Ground state of 9 logarithmic charges on the interval (0, 1) beside 2 fixed charges

9 classical unit charges move on the interval (0, 1), with the pair energy −ln|x − x′|. Each also has the energy U(x) = −ln|x| − ln|x − 1|, from a charge 1 fixed at 0 and a charge 1 fixed at 1. Find the lowest energy E₀, and how close small clusters come to it from below.

Bounds are rounded outwards (lower ones down, upper ones up). Gaps come from the printed bounds.

With the order fixed, every term is convex, so the energy lies above its tangent plane and a stationary point is that sector's minimum. Following Stieltjes, let y = Π(x − x_i). The force on x_i from the other mobile charges is y″/(2y′), and must equal U′ = −1/x − 1/(x − 1). So (x² − x)y″ + (4x − 2)y′ vanishes at all 9 zeros of y, and is a multiple of y. The leading power fixes the factor as 108.

The operator acts as x ↦ 4x − 2, x² ↦ 10x² − 6x, x³ ↦ 18x³ − 12x², x⁴ ↦ 28x⁴ − 20x³, x⁵ ↦ 40x⁵ − 30x⁴, x⁶ ↦ 54x⁶ − 42x⁵, x⁷ ↦ 70x⁷ − 56x⁶, x⁸ ↦ 88x⁸ − 72x⁷, x⁹ ↦ 108x⁹ − 90x⁸. Matching powers from the top, each coefficient is the one before times −9/2, −36/19, −28/27, −21/34, −3/8, −2/9, −6/49, −3/52, −1/54, so y is proportional to the shifted Jacobi polynomial 16796x⁹ − 75582x⁸ + 143208x⁷ − 148512x⁶ + 91728x⁵ − 34398x⁴ + 7644x³ − 936x² + 54x − 1, with zeros at 0.033, 0.108, 0.217, 0.352, 0.5, 0.648, 0.783, 0.892, 0.967.

The energy needs only symmetric functions. The discriminant Π(x_i − x_j)² is 2⁻¹²·3¹⁸·7⁷·13⁻⁹·17⁻¹³·19⁻¹⁵, while |y(0)| = 2⁻²·13⁻¹·17⁻¹·19⁻¹ and |y(1)| = 2⁻²·13⁻¹·17⁻¹·19⁻¹. So
E₀ = 10 ln 2 − 9 ln 3 − 3.5 ln 7 + 6.5 ln 13 + 8.5 ln 17 + 9.5 ln 19,
which lies between 58.959930 and 58.959931.

Cluster bounds, for comparison. Averaging over all subsets of m charges, E is 72/(m(m − 1)) times the mean energy of a subset in the weaker field tU, with t = (m − 1)/8. The same equation gives a subset's minimum, here for some of the m. The last column is the gap per pair, relative to the unit coupling.
m | t | polynomial | best positions | minimum | factor | lower bound | gap
2 | 1/8 | 12x² − 12x + 1 | 0.092, 0.908 | 0.82396 | 36 | 29.662 | 81%
3 | 1/4 | 32x³ − 48x² + 18x − 1 | 0.067, 0.5, 0.933 | 3.55069 | 12 | 42.608 | 45%
4 | 3/8 | 624x⁴ − 1248x³ + 792x² − 168x + 7 | 0.054, 0.32, 0.68, 0.946 | 8.09577 | 6 | 48.574 | 29%
6 | 5/8 | 27968x⁶ − 83904x⁵ + 95760x⁴ − 51680x³ + 13260x² − 1404x + 39 | 0.042, 0.179, 0.385, 0.615, 0.821, 0.958 | 22.76341 | 12/5 | 54.632 | 12%
8 | 7/8 | … | 0.035, 0.124, 0.256, 0.415, 0.585, 0.744, 0.876, 0.965 | 44.98711 | 9/7 | 57.840 | 3.1%